Bounds on the magnetization of the Hubbard model on a chain with hexagons and four sites per cell at n = 1

Spin-½ electrons move on an infinite one-dimensional lattice with sites A, B, C and D in each cell. Each cell's bonds, with the far end's cell offset in brackets, are of five types:
  α: A–C
  β: A–D
  γ: B–D
  δ: B–B(1)
  ζ: C–D(1), D–C(1)
Coordination numbers are 2 for A, 3 for B and C, and 4 for D.

  H = −Σ_bonds t T_ij + Σ_sites (U/2) q_i²,

with T_ij = Σ_σ (c†_iσ c_jσ + h.c.) and q_i = n_i − 1. Here t = 1 and U = 6. There is n = 1 electron per site. Let m be twice the total Sᶻ per site, and e(m) the lowest energy per site at that m. How large can m be in a ground state, with and without a field term −b m?

Bounds are rounded outwards (lower ones down, upper ones up), the lines' intercepts down and trial values Φ up; a tiny safety margin can shift even round values. Percentages come from the printed numbers, and the percentage of saturation is rounded up.

Lower bounds come from Anderson's argument. In a symmetry-averaged state equivalent terms have equal means, so one cell of H − 2bSᶻ has the same mean as any cluster operator h with the same total coefficient for each type of term. That mean is at least the lowest level of h over all particle numbers, or the sum of these if several clusters share h. The coefficients are optimized on the sites A0 C0 D0 D1 (I) and B0 B1 D1 B2 (II), and then on B0 C0 A1 B1 C1 D1 B2 C2, there with T_ij and S_i·S_j allowed on further pairs (S_i the spin at i), in 11 s a point. Sites are named by position, so B1 is site B of cell 1. Upper bounds are from matrix-product states of bond dimension up to 56. The gap between the two is given relative to the energy 0.557 that the lowest trial state gains over uncorrelated sites, filled at random so as to minimize just the on-site terms. These have energy 0.

At m = 1/4, with sites numbered from 1 as listed, the coefficients on four sites, at b = 0.75, round to
  h on I = −T_12 − T_13 − 2 T_24 + 3 q_1² + 3 q_2² − 0.13 q_3² + 2.48 q_4² − 1.5 Sᶻ_1 − 1.5 Sᶻ_2 − 0.81 Sᶻ_3 − 0.55 Sᶻ_4.
  h on II = −T_23 − (T_12 + T_24)/2 + 0.08(q_1² + q_4²)/2 + 2.92 q_2² + 0.65 q_3² − 0.13(Sᶻ_1 + Sᶻ_4)/2 − 1.37 Sᶻ_2 − 0.14 Sᶻ_3.
With 0, 1, 2, … electrons the lowest levels are about 8.35, 2.66, −1.11, −3.475, −3.476, −3.475, −1.11, 2.66, 8.35 on I; 3.65, −0.38, −1.31, −1.389, −1.434, −1.389, −1.31, −0.38, 3.65 on II. The proved minima give e ≥ [−3.4757 − 1.4339 + 0.75]/4 ≥ −1.040. A separate certificate, not shown, has less rounded coefficients, and its own minima over all particle numbers give −1.039.

At m = 5/6, the coefficients on four sites, at b = 1.55, round to
  h on I = −T_12 − T_13 − 2 T_24 + 3 q_1² + 3 q_2² − 0.06 q_3² + 2.17 q_4² − 3.1 Sᶻ_1 − 3.1 Sᶻ_2 − 0.6 Sᶻ_3 − 1.82 Sᶻ_4.
  h on II = −T_23 − (T_12 + T_24)/2 + 0.24(q_1² + q_4²)/2 + 2.76 q_2² + 0.89 q_3² − 0.86(Sᶻ_1 + Sᶻ_4)/2 − 2.24 Sᶻ_2 − 0.68 Sᶻ_3.
The levels are about 8.11, 1.74, −2.71, −4.306, −4.311, −4.306, −2.71, 1.74, 8.11 on I; 3.89, −0.44, −1.40, −1.73, −1.890, −1.73, −1.40, −0.44, 3.89 on II. The proved minima give e ≥ [−4.3114 − 1.8905 + 1.55 × 10/3]/4 ≥ −0.259.

The table's other lower bounds, including all those on 8 sites, come from separate certificates that are not shown. Unless stated otherwise, what follows uses the better lower bound in each row. Full polarization is m = 1. Each certificate holds at every m, as a line of slope b below e(m).
m | lower bound, 4 sites | lower bound, 8 sites | upper bound | gap | the better bound's line
0 | −1.135 | −0.783 | −0.557 | 41% | −0.783
1/4 | −1.039 | −0.712 | −0.492 | 39% | −0.839 + 0.505m
1/2 | −0.767 | −0.554 | −0.402 | 27% | −0.955 + 0.802m
2/3 | −0.518 | −0.406 | −0.293 | 20% | −1.095 + 1.033m
3/4 | −0.388 | −0.312 | −0.229 | 15% | −1.246 + 1.245m
5/6 | −0.259 | −0.208 | −0.159 | 8.8% | −1.246 + 1.245m
The fully polarized state is a single product state, with e(1) = 0 exactly.

Without a field, no line may lie above a trial energy at the ground state's m. Here the state with m = 0 reaches −0.557, so m ≤ (−0.557 + 0.955)/0.802 ≤ 0.50. That is 50% of saturation at most. The lattice is bipartite with equal sublattices and half filled, so by Lieb's theorem finite periodic samples of even length have singlet ground states. By convexity and spin reversal e(0) is the minimum, so full polarization costs at least 0.000 + 0.557 = 0.557 and at most 0.000 + 0.783 = 0.783 per site. To beat the state with m = 5/6, saturation needs b ≥ (0.000 + 0.159)/(1/6) ≥ 0.954.

In a field, m minimizes e − bm. A line a + sm and a trial value Φ of e − bm then require a + (s − b)m ≤ Φ.
  At b = 0.2 the state with m = 0 reaches −0.557, so m ≤ (−0.557 + 1.095)/(1.033 − 0.2) ≤ 0.65.
  At b = 0.5 the state with m = 1/2 reaches −0.652, so m ≤ (−0.652 + 1.246)/(1.245 − 0.5) ≤ 0.80.
  At b = 0.7 the state with m = 2/3 reaches −0.759, so m ≤ (−0.759 + 1.246)/(1.245 − 0.7) ≤ 0.90.
  At b = 1 the state with m = 1 reaches −1.000, so m ≥ (−1.000 + 0.839)/(0.505 − 1) ≥ 0.32.

Convexity also brackets the field that holds a given m between chords (lower limits under 0.01 are left out):
  m = 1/4: b ≤ (−0.159 + 0.712)/(7/12) ≤ 0.95
  m = 1/2: b ≤ (0.000 + 0.554)/0.5 ≤ 1.11
  m = 2/3: b ≥ (−0.406 + 0.557)/(2/3) ≥ 0.22 and b ≤ (0.000 + 0.406)/(1/3) ≤ 1.22
  m = 3/4: b ≥ (−0.312 + 0.492)/0.5 ≥ 0.36 and b ≤ (0.000 + 0.312)/0.25 ≤ 1.25
  m = 5/6: b ≥ (−0.208 + 0.402)/(1/3) ≥ 0.58 and b ≤ (0.000 + 0.208)/(1/6) ≤ 1.25